3-state Potts model on the simple cubic lattice, with J₁, J₂, J₄ and J₅

The infinite simple cubic lattice consists of the integer points (x, y, z), with metric R² = x² + y² + z². Each site has one of 3 colours s, and H = Σ J δ(sᵢ, sⱼ), counting each pair once, with couplings labelled by symmetry class.

class | R² | example | pairs per site
1 | 1 | (0,0,0) to (1,0,0) | 3
2 | 2 | (0,0,0) to (1,1,0) | 6
4 | 4 | (0,0,0) to (2,0,0) | 3
5 | 5 | (0,0,0) to (2,1,0) | 12

Bound the ground-state energy per site, E₀, for (J₁, J₂, J₄, J₅) = (6, −2, 1, −2), (−12, 8, 5, 3), (8, 9, 6, 2), (20, 20, −22, 11), (−6, 2, 1, 1) and (−8, 4, −1, 1).

With spatial averages P = ⟨δ(sᵢ, sⱼ)⟩, the energy per site is E = 3J₁P₁ + 6J₂P₂ + 3J₄P₄ + 12J₅P₅. An inequality that holds in every state of a small cluster can be averaged over all the cluster's symmetry images. That makes it a linear constraint on these moments in any configuration, periodic or not. Below, a, b, c, … are the values on a cluster's sites, in order, and brackets give the classes of their pairs. Each step adds a constraint that the last optimum violates, and minimizes E again. The steps were picked from a wider search, with the final certificate known.

For (6, −2, 1, −2), E = 18P₁ − 12P₂ + 3P₄ − 24P₅. Term by term, E ≥ −36 at the moments (P₁, P₂, P₄, P₅) = (0, 1, 0, 1).
On the triangle a (0,0,0), b (1,0,0), c (2,1,0) [ab in class 1; bc in 2; ac in 5], weights 1, 1, −1 give ⟨Σ N²⟩ = 3 + 2P₁ − 2P₂ − 2P₅ ≥ 1, or L₁ = 1 + P₁ − P₂ − P₅ ≥ 0. Here N is the total weight of the sites of one colour, and 3 integers with a given sum have the least Σ N² when as equal as possible. It was −1 at the last optimum; now linear programming gives E ≥ −24 at (0, 0, 0, 1).
On the triangle a (0,0,0), b (2,1,0), c (1,2,0) [bc in 2; ab, ac in 5], weights −1, 1, 1 give ⟨Σ N²⟩ = 3 + 2P₂ − 4P₅ ≥ 1, or L₂ = 1 + P₂ − 2P₅ ≥ 0. It was −1; now E ≥ −20 at (0, 1/3, 0, 2/3).
On (0,0,0), (2,0,0), (1,2,0) [ab in 4; ac, bc in 5], weights 1, 1, −1 give ⟨Σ N²⟩ = 3 + 2P₄ − 4P₅ ≥ 1, or L₃ = 1 + P₄ − 2P₅ ≥ 0. It was −1/3; now E ≥ −19 at (0, 1/3, 1/3, 2/3).
On a (−1,−1,0), b (0,0,0), c (1,0,0), d (0,1,0) [bc, bd in 1; ab, cd in 2; ac, ad in 5], weights −1, 1, 1, 1 give ⟨Σ N²⟩ = 4 + 4P₁ − 4P₅ ≥ 1+1, or L₄ = 1 + 2P₁ − 2P₅ ≥ 0. It was −1/3; now E ≥ −18 at (0, 1/2, 0, 1/2).
The certificate is E + 18 = 12L₁ + 3L₃ + 3L₄, in which no term is negative. From above, a search of periodic cells suggests colour 1 where x + y − z ≡ 0 mod 3; colour 2 for 2; otherwise colour 3 (3-site cell). Per cell 0 of 9, 9 of 18, 0 of 9 and 18 of 36 pairs are alike, which matches the optimum, so E₀ = −18.
Relative to the ordering energy (a uniformly random configuration’s energy minus this one’s), −5 + 18 = 13, the gap went 138%, 46%, 15%, 7.7%, 0, and dropping one constraint reopens it to 46% (L₁), 12% (L₃) or 7.7% (L₄). For general couplings the multipliers are −6J₂ on L₁, 3J₄ on L₃, 3J₂ − 3J₄ − 6J₅ on L₄ and 3J₁ + 6J₄ + 12J₅ on P₁. Varying J₅ alone, the proof holds for −2 ≤ J₅ ≤ −3/2.

For (−12, 8, 5, 3), E = −36P₁ + 48P₂ + 15P₄ + 36P₅. With L₁ to L₄, E ≥ −36 at (1, 0, 0, 0).
On (0,0,0), (1,0,0), (0,1,0) [ab, ac in 1; bc in 2], weights −1, 1, 1 give ⟨Σ N²⟩ = 3 − 4P₁ + 2P₂ ≥ 1, or L₅ = 1 − 2P₁ + P₂ ≥ 0. It was −1; now E ≥ −18 at (1/2, 0, 0, 0).
On a (0,−1,0), b (−1,0,0), c (1,0,0), d (0,1,0), e (0,0,2) [ab, ac, bd, cd in 2; ad, bc in 4; ae, be, ce, de in 5], unit weights give ⟨Σ N²⟩ = 5 + 8P₂ + 4P₄ + 8P₅ ≥ 4+4+1, or L₆ = −1 + 2P₂ + P₄ + 2P₅ ≥ 0. It was −1; now E ≥ −3 at (3/4, 1/2, 0, 0).
On (0,0,0), (1,0,0), (2,0,0) [ab, bc in 1; ac in 4], weights 1, −1, 1 give ⟨Σ N²⟩ = 3 − 4P₁ + 2P₄ ≥ 1, or L₇ = 1 − 2P₁ + P₄ ≥ 0. It was −1/2, but (2/3, 1/3, 1/3, 0) still reaches −3.
On a (0,−1,0), b (−1,0,0), c (0,0,0), d (1,0,0), e (0,1,0), f (0,0,2) [ac, bc, cd, ce in 1; ab, ad, be, de in 2; ae, bd, cf in 4; af, bf, df, ef in 5], weights 1, 1, −1, 1, 1, 1 give ⟨Σ N²⟩ = 6 − 8P₁ + 8P₂ + 2P₄ + 8P₅ ≥ 4+1+1, or L₈ = −4P₁ + 4P₂ + P₄ + 4P₅ ≥ 0. It was −1; now E ≥ 0 at (1/2, 0, 0, 1/2).
On the centred octahedron a (0,0,−1), b (0,−1,0), c (−1,0,0), d (0,0,0), e (1,0,0), f (0,1,0), g (0,0,1) [ad, bd, cd, de, df, dg in 1; ab, ac, ae, af, bc, be, bg, cf, cg, ef, eg, fg in 2; ag, bf, ce in 4], weights 1, 1, 1, −1, 1, 1, 1 give ⟨Σ N²⟩ = 7 − 12P₁ + 24P₂ + 6P₄ ≥ 4+4+1, or L₉ = −1 − 6P₁ + 12P₂ + 3P₄ ≥ 0. It was −4; now E ≥ 4 at (1/2, 1/3, 0, 1/6).
The certificate is E − 4 = 4L₆ + L₇ + 7L₈ + L₉. Take colour 1 where 2x + 3y − 2z ≡ 0, 1, 3, 10 mod 12; colour 2 for 6, 8, 9, 11; otherwise colour 3 (12-site cell). Per cell 18 of 36, 24 of 72, 0 of 36 and 24 of 144 pairs are alike, which matches the optimum, so E₀ = 4.
Relative to the ordering energy, 21 − 4 = 17, the gap went 235%, 129%, 41%, 41%, 24%, 0, and dropping one constraint reopens it to 12% (L₆), 41% (L₈) or 24% (L₉). Dropping just L₇ costs nothing. The simpler choice of colour 1 where 2y − z ≡ 0, 1 mod 6; colour 2 for 4, 5; otherwise colour 3 (6-site cell) has moments (1/2, 1/4, 1/3, 5/24), so the certificate's nonzero terms are L₆ = 1/4, L₇ = 1/3 and L₈ = 1/6, and it lies 4·(1/4) + 1/3 + 7·(1/6) = 5/2 above the lower bound.

For (8, 9, 6, 2), E = 24P₁ + 54P₂ + 18P₄ + 24P₅. With L₁ to L₉, E ≥ 14 at (0, 0, 1/3, 1/3).
On the regular tetrahedron a (0,0,0), b (1,1,0), c (1,0,1), d (0,1,1) [all pairs in class 2], unit weights give ⟨Σ N²⟩ = 4 + 12P₂ ≥ 4+1+1, or L₁₀ = −1 + 6P₂ ≥ 0. It was −1; now E ≥ 17 at (0, 1/6, 0, 1/3).
On the square a (0,0,0), b (1,0,0), c (0,1,0), d (1,1,0) [ab, ac, bd, cd in 1; ad, bc in 2], unit weights give ⟨Σ N²⟩ = 4 + 8P₁ + 4P₂ ≥ 4+1+1, or L₁₁ = −1 + 4P₁ + 2P₂ ≥ 0. It was −2/3; now E ≥ 21 at (1/6, 1/6, 0, 1/3).
On the square a (0,−1,0), b (−1,0,0), c (1,0,0), d (0,1,0) [ab, ac, bd, cd in 2; ad, bc in 4], unit weights give ⟨Σ N²⟩ = 4 + 8P₂ + 4P₄ ≥ 4+1+1, or L₁₂ = −1 + 4P₂ + 2P₄ ≥ 0. It was −1/3; now E ≥ 22 at (1/6, 1/6, 1/6, 1/4).
On a (0,−1,0), b (−1,0,0), c (1,0,0), d (0,1,0), e (0,0,1) [ab, ac, ae, bd, be, cd, ce, de in 2; ad, bc in 4], unit weights give ⟨Σ N²⟩ = 5 + 16P₂ + 4P₄ ≥ 4+4+1, or L₁₃ = −1 + 4P₂ + P₄ ≥ 0. It was −1/6; now E ≥ 45/2 at (1/8, 1/4, 0, 1/4).
On a (0,0,−1), b (0,−1,0), c (0,0,0), d (1,0,0), e (2,0,0), f (0,1,0), g (0,0,1) [ac, bc, cd, cf, cg, de in 1; ab, ad, af, bd, bg, df, dg, fg in 2; ag, bf, ce in 4; ae, be, ef, eg in 5], unit weights give ⟨Σ N²⟩ = 7 + 12P₁ + 16P₂ + 6P₄ + 8P₅ ≥ 9+4+4, or L₁₄ = −5 + 6P₁ + 8P₂ + 3P₄ + 4P₅ ≥ 0. It was −5/4; now E ≥ 27 at (1/3, 1/6, 1/3, 1/6).
The certificate is E − 27 = 3L₆ + (1/2)L₉ + L₁₀ + (9/2)L₁₄. Take colour 1 where y − z ≡ 0 mod 3; colour 2 for 2; otherwise colour 3 (3-site cell). Per cell 3 of 9, 3 of 18, 3 of 9 and 6 of 36 pairs are alike, which matches the optimum, so E₀ = 27.
Relative to the ordering energy, 40 − 27 = 13, the gap went 100%, 77%, 46%, 38%, 35%, 0, and dropping one constraint reopens it to 2.2% (L₆), 4.6% (L₁₀) or 35% (L₁₄). Dropping just L₉ costs nothing. As P₁ = 1/3 − (1/4)L₆ − (1/24)L₉ + (1/8)L₁₄, any configuration within ε of E₀ has 1/3 − (1/12)ε ≤ P₁ ≤ 1/3 + (1/36)ε.

For (20, 20, −22, 11), E = 60P₁ + 120P₂ − 66P₄ + 132P₅. With L₁ to L₁₄, E ≥ −36 at (1/6, 1/6, 1, 0).
On the tetrahedron a (1,0,0), b (2,0,0), c (0,1,0), d (0,0,1) [ab in 1; ac, ad, cd in 2; bc, bd in 5], unit weights give ⟨Σ N²⟩ = 4 + 2P₁ + 6P₂ + 4P₅ ≥ 4+1+1, or L₁₅ = −1 + P₁ + 3P₂ + 2P₅ ≥ 0. It was −1/3; now E ≥ −24 at (1/10, 3/10, 1, 0).
On the sites of L₄, unit weights give ⟨Σ N²⟩ = 4 + 4P₁ + 4P₂ + 4P₅ ≥ 4+1+1, or L₁₆ = −1 + 2P₁ + 2P₂ + 2P₅ ≥ 0. It was −1/5; now E ≥ −21 at (1/4, 1/4, 1, 0).
On (0,0,0), (2,0,0), (0,1,0) [ac in 1; ab in 4; bc in 5], weights −1, 1, 1 give ⟨Σ N²⟩ = 3 − 2P₁ − 2P₄ + 2P₅ ≥ 1, or L₁₇ = 1 − P₁ − P₄ + P₅ ≥ 0. It was −1/4; now E ≥ −14 at (1/6, 1/6, 1, 1/6).
The certificate is E + 14 = 16L₁₅ + 36L₁₆ + 28L₁₇ + 38(1 − P₄). Take colour 1 at (0,0,0); colour 2 at (1,0,0); otherwise colour 3, with periods (1,1,1), (1,−1,1), (−1,1,1) (4-site cell). Per cell 2 of 12, 4 of 24, 12 of 12 and 8 of 48 pairs are alike, which matches the optimum, so E₀ = −14.
Relative to the ordering energy, 82 + 14 = 96, the gap went 23%, 10%, 7.3%, 0, and dropping one constraint reopens it to 3.5% (L₁₆) or 7.3% (L₁₇). Dropping just L₁₅ costs nothing. For general couplings the multipliers are 4J₂ − J₁ − 4J₅ on L₁₅, (3J₁ − 6J₂ + 12J₅)/2 on L₁₆, 8J₅ − J₁ − 2J₂ on L₁₇ and J₁ + 2J₂ − 3J₄ − 8J₅ on (1 − P₄). Varying J₂ alone, the proof holds for 16 ≤ J₂ ≤ 32. Below 16 the structure is beaten by colour 1 at (0,0,0), (1,1,1); colour 2 at (1,0,0), (0,1,0), (0,0,1); otherwise colour 3, with periods (2,0,0), (0,2,0), (0,0,2) (8-site cell), with moments (0, 1/2, 1, 0).

For (−6, 2, 1, 1), E = −18P₁ + 12P₂ + 3P₄ + 12P₅. With L₁ to L₁₇, E ≥ −13/3 at (13/18, 4/9, 4/9, 1/6).
On the tetrahedron a (0,0,0), b (2,2,0), c (2,0,1), d (0,2,1) [ac, ad, bc, bd in 5; ab, cd in a further class 7, with R² = 8], unit weights give ⟨Σ N²⟩ = 4 + 8P₅ + 4P₇ ≥ 4+1+1, or −1 + 4P₅ + 2P₇ ≥ 0. On a (0,0,0), b (1,0,0), c (0,1,0), d (1,1,0), e (2,2,0) [ab, ac, bd, cd in 1; ad, bc, de in 2; be, ce in 5; ae in 7], weights −1, 1, 1, −1, 1 give ⟨Σ N²⟩ = 5 − 8P₁ + 2P₂ + 4P₅ − 2P₇ ≥ 1, or 2 − 4P₁ + P₂ + 2P₅ − P₇ ≥ 0. Adding these two with weights 1 and 2 cancels P₇ and leaves L₁₈ = 3 − 8P₁ + 2P₂ + 8P₅ ≥ 0. It was −5/9; now E ≥ −33/8 at (11/16, 3/8, 3/8, 7/32).
On the sites of L₉, weights 1, 1, 1, −2, 1, 1, 1 give ⟨Σ N²⟩ = 10 − 24P₁ + 24P₂ + 6P₄ ≥ 4+1+1, or L₁₉ = 2 − 12P₁ + 12P₂ + 3P₄ ≥ 0. It was −5/8; now E ≥ −27/7 at (9/14, 17/42, 2/7, 1/6).
The certificate is E + 27/7 = (3/7)L₇ + (9/7)L₈ + (6/7)L₁₈ + (3/7)L₁₉. Take colour 1 where 3y + 2z ≡ 0, 1, 3, 10 mod 12; colour 2 for 6, 8, 9, 11; otherwise colour 3 (12-site cell). Per cell 24 of 36, 30 of 72, 12 of 36 and 30 of 144 pairs are alike, and the moments are (2/3, 5/12, 1/3, 5/24), so −27/7 ≤ E₀ ≤ −7/2. The gap, (9/7)·(1/6) + (6/7)·(1/6) = 5/14, comes from L₈ = 1/6 and L₁₈ = 1/6. The search did not close it.
Relative to the ordering energy, 3 + 7/2 = 13/2, the gap went 13%, 9.6%, 5.5%, and dropping one constraint widens it to 7.7% (L₇), 12% (L₈), 13% (L₁₈) or 9.6% (L₁₉). The simpler choice of colour 1 at (0,0,0), (0,1,2); colour 2 at (0,1,0), (0,0,1), (0,1,3); otherwise colour 3, with periods (1,0,0), (0,2,2), (0,2,−2) (8-site cell) has moments (13/24, 7/24, 1/3, 5/24), so the certificate's nonzero terms are L₇ = 1/4, L₈ = 1/6 and L₁₈ = 11/12, and it lies (3/7)·(1/4) + (9/7)·(1/6) + (6/7)·(11/12) = 31/28 above the lower bound.

For (−8, 4, −1, 1), E = −24P₁ + 24P₂ − 3P₄ + 12P₅. With L₁ to L₁₉, E ≥ −8 at (1/2, 1/6, 2/3, 1/6).
On a (0,0,−1), b (0,−1,0), c (−1,0,0), d (0,0,0), e (1,0,0), f (0,1,0), g (1,1,0), k (0,0,1), l (1,0,1), m (0,1,1) [ad, bd, cd, de, df, dk, eg, el, fg, fm, kl, km in 1; ab, ac, ae, af, bc, be, bk, cf, ck, dg, dl, dm, ef, ek, fk, gl, gm, lm in 2; ag, bl, cm, em, fl, gk in a further class 3, with R² = 3; ak, bf, ce in 4; al, am, bg, bm, cg, cl in 5], weights 1, 1, 1, 1, −1, −1, 1, −1, 1, 1 give ⟨Σ N²⟩ = 10 − 12P₁ + 12P₂ − 6P₄ + 12P₅ ≥ 4+1+1, or L₂₀ = 2 − 6P₁ + 6P₂ − 3P₄ + 6P₅ ≥ 0. It was −1; now E ≥ −6 at (59/84, 17/42, 11/21, 19/84).
The certificate is E + 6 = L₁₉ + 2L₂₀. Take colour 1 where z ≡ 0 mod 3; colour 2 for 1; otherwise colour 3 (3-site cell). Per cell 6 of 9, 6 of 18, 6 of 9 and 12 of 36 pairs are alike, and the moments are (2/3, 1/3, 2/3, 1/3), so E₀ = −6.
Relative to the ordering energy, 3 + 6 = 9, the gap went 22%, 0, and dropping one constraint reopens it to 9.9% (L₁₉) or 22% (L₂₀). The simpler choice of colour 1 where z ≡ 0 mod 2; otherwise colour 2 (2-site cell) has moments (2/3, 1/3, 1, 2/3), so the certificate's nonzero terms are L₁₉ = 1 and L₂₀ = 1, and it lies 1 + 2·1 = 3 above the lower bound.

The searches whose results were kept took 0.2 s, with candidate clusters and inequalities already listed.